Testing a local energy checked on a grid for a linear rotor in an axial field

(a) A linear rotor has H = L² + V with V = −cos²θ − 16 cos⁴θ, in units of its rotational constant. E₀ is its lowest energy with L_z = 1. Writing ψ = f(θ) sin θ e^(iϕ) turns H into −∇² + V on f, where ∇²f = f″ + 3f′ cot θ, with weight sin³θ, and V gains the constant 2. With c = cos θ ∈ [−1, 1] and the constant 2 included, V = −16c⁴ − c² + 2. Let C be the least value of Hξ/ξ at c = −1/2, 0 and 1/2, where ξ > 0 stands for f and has −ξ′/ξ = −4c³ sin θ. Prove or refute the claim E₀ ≥ C.
(b) As in (a), with V = −6 cos²θ − 16 cos⁴θ (which becomes −16c⁴ − 6c² + 2) and −ξ′/ξ = (2c − 3c³) sin θ.
(c) As in (a), with V = −16 cos²θ − 16 cos⁴θ (which becomes −16c⁴ − 16c² + 2) and −ξ′/ξ = (3c − 6c³) sin θ.

Bounds are rounded outwards (lower ones down, upper ones up), and in the proof C is rounded towards E₀. Gaps and percentages come from the rounded numbers as printed.

(a) The local energy is −16c⁴ − c² + 2 + (12c² − 28c⁴) − (16c⁶ − 16c⁸) = 16c⁸ − 16c⁶ − 44c⁴ + 11c² + 2, with the values
  c = −1/2: 1/16 − 1/4 − 11/4 + 11/4 + 2 = 29/16
  c = 0: 2
  c = 1/2: 1/16 − 1/4 − 11/4 + 11/4 + 2 = 29/16
so C = 29/16 > 1.81. But as c → 1 it tends to 16 − 16 − 44 + 11 + 2 = −31, which is lower, so Barta's inequality with ξ does not give C.

Take f = 1 + 3c², so that f′ = −6c sin θ. Averaging over the normalized measure, ⟨cⁿ⁺²⟩/⟨cⁿ⟩ = (n + 1)/(n + 5) and odd moments vanish, so ⟨c²⟩ = 1/5, ⟨c⁴⟩ = 3/35, ⟨c⁶⟩ = 1/21 and ⟨c⁸⟩ = 1/33. Then
  norm = ⟨9c⁴ + 6c² + 1⟩ = 27/35 + 6/5 + 1 = 104/35
  kinetic = ⟨−36c⁴ + 36c²⟩ = −108/35 + 36/5 = 144/35
  potential = ⟨−144c⁸ − 105c⁶ − 4c⁴ + 11c² + 2⟩ = −48/11 − 5 − 12/35 + 11/5 + 2 = −424/77
and E₀ ≤ (144/35 − 424/77)/(104/35) = −67/143 < −0.46. That is less than C, so the claim is false.

A valid lower bound. For real W(θ), integrating ‖f′ + Wf‖² by parts gives H = A†A + U, with A = d/dθ + W and U = V + div W − W², where div W = W′ + 3W cot θ. As A†A ≥ 0, E₀ ≥ inf U, and a number lies under U if the difference can be written with no negative term. With W = (bc³ + ac) sin θ, U = b²c⁸ + (2ab − b²)c⁶ + (a² − 2ab + 7b − 16)c⁴ + (−a² + 5a − 3b − 1)c² + 2 − a, and inf U is largest near a = 2.81 and b = 0.938. For W = (7c³/8 + 45c/16) sin θ,
  div W = 49c⁴/8 + 183c²/16 − 45/16 and W² = −49c⁸/64 − 133c⁶/32 − 765c⁴/256 + 2025c²/256
  U = 49c⁸/64 + 133c⁶/32 − 1763c⁴/256 + 647c²/256 − 13/16
  U + 41/50 = c²(c² − 7/10)²(49c²/64 + 1673/320) + (23/400)(c² − 1/3)² + 187c²/48000 + 1/900 ≥ 0
so E₀ ≥ −41/50 = −0.82.

So −0.82 ≤ E₀ ≤ −0.46, a gap of 2.2% of the height above the bottom of the well (16.3). Numerically (uncertified) E₀ ≈ −0.680. On the same scale the lower bound misses it by 0.86%, and the upper by 1.3%. C ≈ 1.813 lies above the numerical E₀ by 15% of that scale.

(b) The local energy is −16c⁴ − 6c² + 2 + (−21c⁴ + 19c² − 2) − (−9c⁸ + 21c⁶ − 16c⁴ + 4c²) = 9c⁸ − 21c⁶ − 21c⁴ + 9c², with the values
  c = −1/2: 9/256 − 21/64 − 21/16 + 9/4 = 165/256
  c = 0: 0
  c = 1/2: 9/256 − 21/64 − 21/16 + 9/4 = 165/256
so C = 0. But as c → 1 it tends to 9 − 21 − 21 + 9 = −24, which is lower, so Barta's inequality with ξ does not give C.

Take f = 1 + 5c², so that f′ = −10c sin θ. Averaging over the normalized measure, ⟨cⁿ⁺²⟩/⟨cⁿ⟩ = (n + 1)/(n + 5) and odd moments vanish, so ⟨c²⟩ = 1/5, ⟨c⁴⟩ = 3/35, ⟨c⁶⟩ = 1/21 and ⟨c⁸⟩ = 1/33. Then
  norm = ⟨25c⁴ + 10c² + 1⟩ = 15/7 + 2 + 1 = 36/7
  kinetic = ⟨−100c⁴ + 100c²⟩ = −60/7 + 20 = 80/7
  potential = ⟨−400c⁸ − 310c⁶ − 26c⁴ + 14c² + 2⟩ = −400/33 − 310/21 − 78/35 + 14/5 + 2 = −1872/77
and E₀ ≤ (80/7 − 1872/77)/(36/7) = −248/99 < −2.50. That is less than C, so the claim is false.

A valid lower bound. With W = (bc³ + ac) sin θ, U = b²c⁸ + (2ab − b²)c⁶ + (a² − 2ab + 7b − 16)c⁴ + (−a² + 5a − 3b − 6)c² + 2 − a, and inf U is largest near a = 4.53 and b = −0.302. For W = (9c/2 − c³/4) sin θ,
  div W = −7c⁴/4 + 93c²/4 − 9/2 and W² = −c⁸/16 + 37c⁶/16 − 45c⁴/2 + 81c²/4
  U = c⁸/16 − 37c⁶/16 + 19c⁴/4 − 3c² − 5/2
  U + 199/64 = c⁸/16 − 37c⁶/16 + 19c⁴/4 − 3c² + 39/64 = (c² − 1/2)²[(1 − c²)(35/16 − c²/16) + 1/4] + 3c⁴/64 ≥ 0
so E₀ ≥ −199/64 > −3.11.

So −3.11 ≤ E₀ ≤ −2.50, a gap of 3.2% of the height above the bottom of the well (19.0). Numerically (uncertified) E₀ ≈ −2.982. On the same scale the lower bound misses it by 0.67%, and the upper by 2.5%. C = 0 lies above the numerical E₀ by 16% of that scale.

(c) The local energy is −16c⁴ − 16c² + 2 + (−42c⁴ + 33c² − 3) − (−36c⁸ + 72c⁶ − 45c⁴ + 9c²) = 36c⁸ − 72c⁶ − 13c⁴ + 8c² − 1, with the values
  c = −1/2: 9/64 − 9/8 − 13/16 + 2 − 1 = −51/64
  c = 0: −1
  c = 1/2: 9/64 − 9/8 − 13/16 + 2 − 1 = −51/64
so C = −1. But as c → 1 it tends to 36 − 72 − 13 + 8 − 1 = −42, which is lower, so Barta's inequality with ξ does not give C.

Take f = 1 + 19c², so that f′ = −38c sin θ. Averaging over the normalized measure, ⟨cⁿ⁺²⟩/⟨cⁿ⟩ = (n + 1)/(n + 5) and odd moments vanish, so ⟨c²⟩ = 1/5, ⟨c⁴⟩ = 3/35, ⟨c⁶⟩ = 1/21 and ⟨c⁸⟩ = 1/33. Then
  norm = ⟨361c⁴ + 38c² + 1⟩ = 1083/35 + 38/5 + 1 = 1384/35
  kinetic = ⟨−1444c⁴ + 1444c²⟩ = −4332/35 + 1444/5 = 5776/35
  potential = ⟨−5776c⁸ − 6384c⁶ + 98c⁴ + 60c² + 2⟩ = −5776/33 − 304 + 42/5 + 12 + 2 = −75344/165
and E₀ ≤ (5776/35 − 75344/165)/(1384/35) = −42100/5709 < −7.37. That is less than C, so the claim is false.

A valid lower bound. With W = (bc³ + ac) sin θ, U = b²c⁸ + (2ab − b²)c⁶ + (a² − 2ab + 7b − 16)c⁴ + (−a² + 5a − 3b − 16)c² + 2 − a, and inf U is largest near a = 6.52 and b = −1.31. For W = (33c/5 − 7c³/5) sin θ,
  div W = −49c⁴/5 + 186c²/5 − 33/5 and W² = −49c⁸/25 + 511c⁶/25 − 1551c⁴/25 + 1089c²/25
  U = 49c⁸/25 − 511c⁶/25 + 906c⁴/25 − 559c²/25 − 23/5
  U + 46/5 = (1 − c²)[(c² − 1/2)²(363/25 − 49c²/25) + 2(c² − 11/16)² + 79/3200] ≥ 0
so E₀ ≥ −46/5 = −9.2.

So −9.20 ≤ E₀ ≤ −7.37, a gap of 7.9% of the height above the bottom of the well (23.2). Numerically (uncertified) E₀ ≈ −8.797. On the same scale the lower bound misses it by 1.7%, and the upper by 6.2%. C = −1 lies above the numerical E₀ by 34% of that scale.